Is there a gap in a qubit chain with the move 011 ↔ 101?

Each site of an infinite chain has the states |0⟩, |1⟩, and H = Σhᵢ, where hᵢ acts on 3 consecutive sites as P₁ + P₂, with orthogonal projectors on
P₁: |011⟩ − 2|101⟩
P₂: the span of |001⟩, |100⟩, |111⟩
Bound Δ, the infimum of the positive spectrum over all finite defects and domain walls between zero-energy states.

All bounds are rounded outwards (lower ones down, upper ones up). The percentage width comes from the printed bounds, as does the percentage after “at least”, which is rounded down.

The moves conserve the count N(1). Up to period 3, the repeating pattern on which no term acts is 0.

Upper bounds. H maps a finite defect in such patterns only to other shapes and positions of it, and any positive level among these is at least Δ. A search of hundreds of defects for low levels gave these examples:
- …000 11001001 000… and …000 101001001 000… form a closed class, which stays in place. On it 5H = [[31,−2], [−2,34]]. Here the lowest level is 6.
- …000 11001 000… and …000 101001 000… form a closed class, which stays in place. On it 5H = [[21,−2], [−2,24]]. Here the lowest level is 4.
- …000 1 000… cannot move. On it H = 2.

On 4 sites, h₁+h₂ splits the strings on which it acts into connected classes:
0001 (and 5 more with this spectrum): 1
0011 0101: [[6,−2], [−2,4]]/5, characteristic polynomial 5x² − 10x + 4, eigenvalues (5 − √5)/5, (5 + √5)/5
0110 1010: [[1,−2], [−2,4]]/5, eigenvalues 0, 1
0111 1011 1101: [[6,−2,0], [−2,5,−2], [0,−2,4]]/5, eigenvalues 2/5, 1, 8/5
1001 (and 1 more with this spectrum): 2

On 5 sites, h₁+h₂+h₃ has these classes:
00001 (and 4 more with this spectrum): 1
00011 00101 (and 1 more with this spectrum): [[6,−2], [−2,9]]/5, eigenvalues 1, 2
00100 (and 6 more with this spectrum): 2
00110 01010: [[6,−2], [−2,4]]/5, characteristic polynomial 5x² − 10x + 4, eigenvalues (5 − √5)/5, (5 + √5)/5
00111 01011 01101 10011 10101: [[11,−2,0,0,0], [−2,5,−2,0,0], [0,−2,5,0,−2], [0,0,0,11,−2], [0,0,−2,−2,8]]/5, characteristic polynomial 625x⁵ − 5000x⁴ + 15150x³ − 21400x² + 13769x − 3096, eigenvalues 0.475, 1.12, 1.65, 2.33, …
01110 10110 11010: [[6,−2,0], [−2,5,−2], [0,−2,4]]/5, eigenvalues 2/5, 1, 8/5
01111 10111 11011 11101: [[11,−2,0,0], [−2,10,−2,0], [0,−2,5,−2], [0,0,−2,9]]/5, characteristic polynomial (x − 2)(25x³ − 125x² + 187x − 79), eigenvalues 0.716, 1.72, 2, 2.56
11111: 3

A short certificate, checked exactly, is M = 0.05{h₁,h₂} + 0.25{h₂,h₃} + 0.7{h₃,h₄} + 0.3{h₁,h₃} + 0.7{h₂,h₄} + {h₁,h₄} + ΣᵢΣ_P aᵢ(P) Pᵢ ≥ 0, where h = ΣP:
projector | a₁, a₂, a₃, a₄ | 1 − Σa
P₁ | −0.05, 0.1, 0.3, −0.31 | 0.96
P₂ | 0.01, 0.01, 0.01, 0.01 | 0.96
The anticommutators have total weight 1 at each distance up to 3, as in H², and farther terms commute and have products ≥ 0. So the translates of M add up to at most H² − 0.96H, and Δ ≥ 0.96.

Lower bounds. Let εₘ be the least nonzero level of m consecutive terms with open ends. Terms more than 2 apart commute, so their products are ≥ 0, and ‖h‖ ≤ 1. Squaring the block and adding its translates, as Knabe did, then gives Δ ≥ (mεₘ − 2²)/(m − 2). Gosset and Mozgunov's weights j(m + 1 − j) on the terms give (275/252)(ε₉ − 123/275) at m = 9. More flexibly, a semidefinite program makes Σᵢⱼhᵢhⱼ/(m − |i − j|) − γΣhᵢ/m + Y⊗1 − 1⊗Y ≥ 0 on the block, where Y acts on the excited states of m − 1 terms, within each class of strings that they connect. Over all translates Y cancels and only distant products are missing, so H² ≥ γH and Δ ≥ γ.
m | largest matrix | εₘ ≥ | in the class of | Knabe | Gosset–Mozgunov | unknowns in Y | γ | seconds
3 | 5 | 2/5 | 01110 | none | none | 18 | 0.519 | 0.06
4 | 9 | 0.4749 | 001110 | none | none | 53 | 1.40 | 0.09
5 | 14 | 0.6832 | 0011110 | none | none | 144 | 1.65 | 0.2
6 | 28 | 1 | 00000001 | 1/2 | 5/18 | 424 | 1.938 | 0.4
7 | 48 | 1 | 000000001 | 3/5 | 17/39 | 1286 | 1.99999 | 1
8 | 90 | 0.999999 | 0000000001 | 0.666 | 0.535 | – | not run | 0.1
9 | 165 | 0.999999 | 00000000001 | 0.714 | 0.603 | – | not run | 0.2

What mattered at m = 7. Each version of that inequality is limited by a worst block state (uncertified), whose products at distance 0, 1, … add up to about the best γ, in units of its energy. With Y = 0 it has ≈0, ≈0, ≈0, 9, 50, 41, <1% of its energy on successive terms (averaged over degenerate states), whereas Y forces equal shares.
version | % of its energy in the leading parts of h | products by distance | γ
Y = 0 | P₂: 100, the rest: <1 | 1.000, 0.033, −0.036, ≈0, ≈0, ≈0, ≈0 | 0.996
no products beyond distance 2 | P₁: 84, P₂: 16 | 1.000, −0.386, 0.211 | 0.824
full | P₂: 100 | 1.000, ≈0, 0.556, 0.355, 0.089, ≈0, ≈0 | 1.99999

So 1.99999 ≤ Δ ≤ 2, a width of under 0.001% of the upper bound. The level ε₉ ≤ 1.000001, with 12.5, 25.0, 12.5, ≈0, ≈0, 2.5, 12.5, 22.5, 12.5% of its energy on successive terms (averaged over its degenerate states), lies at least 49% below Δ: the ends put it inside the bulk gap.